Proving the ground-state spin of a seven-site cluster with seven bonds as a site energy varies

The seven sites have one orbital each, and the seven bonds are 1–2–3–4–5, 2–6, 2–7 and 3–5. The Hamiltonian is H = −t Σ hᵢⱼ + U Σ nᵢ↑nᵢ↓, where hᵢⱼ = Σσ (c†ᵢσ cⱼσ + h.c.) hops along a bond. Here t = 1 and U = 12, so energies are in units of t.

Let H(λ) be this Hamiltonian with the energy of sites 1, 6 and 7 raised by λ. E(S) is the finite model's lowest energy with six electrons and total spin S. Which spin is lowest at each point of 0.5 ≤ λ ≤ 2?

Lower bounds are rounded down, intervals where the spin is proved are rounded inwards, and those that contain a crossing outwards. Percentages come from the printed intervals.

Values on a grid prove nothing in between, but each E is a minimum of functions linear in λ, and so is concave. It therefore lies above the chord through any two lower bounds, between their points, and below the straight line ⟨H(λ)⟩ of any one trial state, whose slope is that state's occupation of the shifted sites. The lower bounds below come from verified Cholesky factorizations (the numbers of multiplets are 490 for S = 0 and 588 for S = 1; 0.5 s in all), and the lines from the lowest state at each point, rounded upwards.

λ | E(0) ≥ | line above E(0) | E(1) ≥ | line above E(1) | other spins ≥
0.5 | −1.9869 | −3.3869 + 2.8004λ | −2.0657 | −3.508 + 2.8848λ | −1.5403
1 | −0.6222 | −3.2693 + 2.6472λ | −0.6420 | −3.4441 + 2.8022λ | −0.1627
1.15 | −0.2293 | −3.2087 + 2.5909λ | −0.2242 | −3.4061 + 2.767λ | 0.2331
1.5 | 0.6541 | −3.0349 + 2.4595λ | 0.7270 | −3.2691 + 2.6642λ | 1.0843
2 | 1.8441 | −2.7759 + 2.3101λ | 1.9167 | −2.5793 + 2.2481λ | 2.2634

The lines above E(0) from λ = 1.5 and 2 meet at λ ≈ 1.7336, at a height of 1.2289. The nearest rival chord, under E(1), is at 1.2828 there and clears both ends too, so S = 0 on that whole interval. Between λ = 1 and 1.15, the chord under E(0) minus the line −3.4441 + 2.8022λ above E(1) goes from 0.0197 to −0.00773, which gives S = 1 from 1 up to 1.107. Between λ = 1.15 and 1, the chord under E(1) minus the line −3.2087 + 2.5909λ above E(0) goes from 0.004965 to −0.0242, which gives S = 0 from 1.15 down to 1.125. The points were chosen one at a time, each near the middle of a long stretch that was still open. Using every interval's chords and the lines from its two ends, they decide this much:

point added | proved | share of the range left open
0.5 and 2 | S = 1 on (0.5, 0.73); S = 0 on (1.8, 2) | 71%
1.5 | S = 1 on (0.5, 0.82); S = 0 on (1.29, 2) | 31%
1 | S = 1 on (0.5, 1.07); S = 0 on (1.22, 2) | 10%
1.15 | S = 1 on (0.5, 1.114); S = 0 on (1.125, 2) | 0.73%

The triplet and the singlet cross somewhere in 1.114 ≤ λ ≤ 1.125. At λ = 1.15 their lines' slopes are 2.767 and 2.5909, so raising λ favours the singlet.